Ground-state energy in 7 dimensions of jellium with the softened repulsion 1/√(r² + 1)

Identical classical particles lie in 7 dimensions at mean density 1, with the pair energy v(r) = 1/√(r² + 1). A uniform neutralizing background removes the k = 0 Fourier component. Bound e₀, the infimum of the energy per particle e over all periodic configurations, with any cell and any number of particles in it.

Bounds are rounded outwards (lower ones down, upper ones up). Gaps come from the printed bounds, and shares of the slack are rounded so that they add up.

The potential is a mixture of Gaussians, v = ∫ exp(−τr²) dμ with dμ = τ^(−1/2) exp(−τ) dτ/√π. Each is positive and has a positive transform, so it contributes at least the larger of 0 and [(π/τ)^(7/2) − 1]/2, before the background is subtracted. So split v at τ = π into the narrow part s and the wide part w, with ŵ(k) = ∫₀^π (π/τ)^(7/2) exp(−π²k²/τ) dμ. Poisson summation gives
e = b + ½ Σ n s(r) + ½ Σ m ŵ(k),
where n is the mean number of partners at distance r, m ≥ 0 is the Bragg intensity at |k| > 0 (1 for each reciprocal vector of a lattice), and transforms use exp(−2πik·x). Both sums are nonnegative, as in Onsager's argument, so e₀ ≥ b = [−ŝ(0) − w(0)]/2 ≈ (−0.0065013 − 0.98781112)/2, which rounds down to −0.4971563.

The lowest six of 8 crystals, with both sums taken over all shells and their tails bounded:
crystal | first two r (n) | ½ Σ n s | first two k (m) | ½ Σ m ŵ | e, at most
D₇⁺ | 1.323 (64), 1.414 (84) | 0.000973 | 1.323 (64), 1.414 (84) | 0.004076 | −0.492107
E₇* | 1.287 (56), 1.486 (126) | 0.001013 | 1.346 (126), 1.903 (756) | 0.004236 | −0.491907
E₇ | 1.346 (126), 1.903 (756) | 0.0010024 | 1.287 (56), 1.486 (126) | 0.0044834 | −0.491670
D₇* | 1.104 (14), 1.461 (128) | 0.0012965 | 1.281 (84), 1.811 (574) | 0.0059013 | −0.489958
A₇* | 1.085 (16), 1.421 (56) | 0.001514 | 1.219 (56), 1.724 (420) | 0.007898 | −0.487744
D₇ | 1.281 (84), 1.811 (574) | 0.001228 | 1.104 (14), 1.461 (128) | 0.008264 | −0.487664

The sums can't both be small. For any radial Schwartz function g, Σ n g(r) − Σ m ĝ(k) = ĝ(0) − g(0), so g ≤ s and ĝ ≥ −ŵ give Cohn and Kumar's bound e₀ ≥ b + [ĝ(0) − g(0)]/2. One shell, the same in r and k, satisfies this identity for every cubic in x = πr² times e⁻ˣ if 8x² − 66x + 99 = 0 and n = m = eˣ/((4/7)x − 1). The larger root is x = 6.279, so r = 1.4138 and n = 206.1. A cubic can thus gain at most (206.1/2)(8.202×10⁻⁶ + 3.079×10⁻⁵), which rounds up to 0.00402. With x = πr² and y = πk², the transform takes x, x², x³ times e⁻ˣ to 3.5 − y, 15.75 − 9y + y², 86.625 − 74.25y + 16.5y² − y³ times e⁻ʸ. So
g = (−0.0128 − 0.000937x + 0.00163x² − 0.000167x³) e⁻ˣ has
ĝ = (−0.004873375 − 0.00133325y − 0.0011255y² + 0.000167y³) e⁻ʸ.
Interval arithmetic proves both inequalities for this pair, which gains 0.0039633125: e₀ ≥ −0.4932.

Optimized polynomials, verified in the same way. Gaps are relative to the correlation energy, 0.4921, by which the upper bound undercuts the 0 of uncorrelated particles. The shells (uncertified) are the first with a weight over 0.001 in the relaxed optimum, the cheapest n, m ≥ 0 that obey Poisson's formula to that degree. No configuration need have them.
degree | r (n) | k (m) | lower bound | gap | seconds
3 | 1.414 (206) | 1.414 (206) | −0.49314 | 0.21% | 0.04
7 | 1.374 (154), 2.037 (1574) | 1.374 (154), 2.037 (1574) | −0.492474 | 0.075% | 0.06
11 | 1.368 (147), 1.988 (1161) | 1.368 (147), 1.988 (1161) | −0.492369 | 0.053% | 0.08
19 | 1.366 (145), 1.972 (1041) | 1.366 (145), 1.972 (1041) | −0.492340 | 0.047% | 0.1
31 | 1.366 (145), 1.971 (1031) | 1.366 (145), 1.971 (1031) | −0.492338 | 0.047% | 0.2
So −0.492338 ≤ e₀ ≤ −0.492107.

On the D₇⁺ crystal, the slack n (s − g)/2 or m (ŵ + ĝ)/2 of the last g is shared as 18.7% at r = 1.323, 15.7% at r = 1.414, 1.3% at r = 1.936, 34.9% at k = 1.323, 25.8% at k = 1.414, 1.5% at k = 1.936 and 2.1% farther out.

With the g of degree 31, Σ n (s − g) is at most twice the gap of 0.000231 in any configuration at least as good as the best crystal here. For r ≤ 1.1, s − g ≥ 0.00017, so a particle averages at most 2.8 partners there, where an ideal gas has 9.2.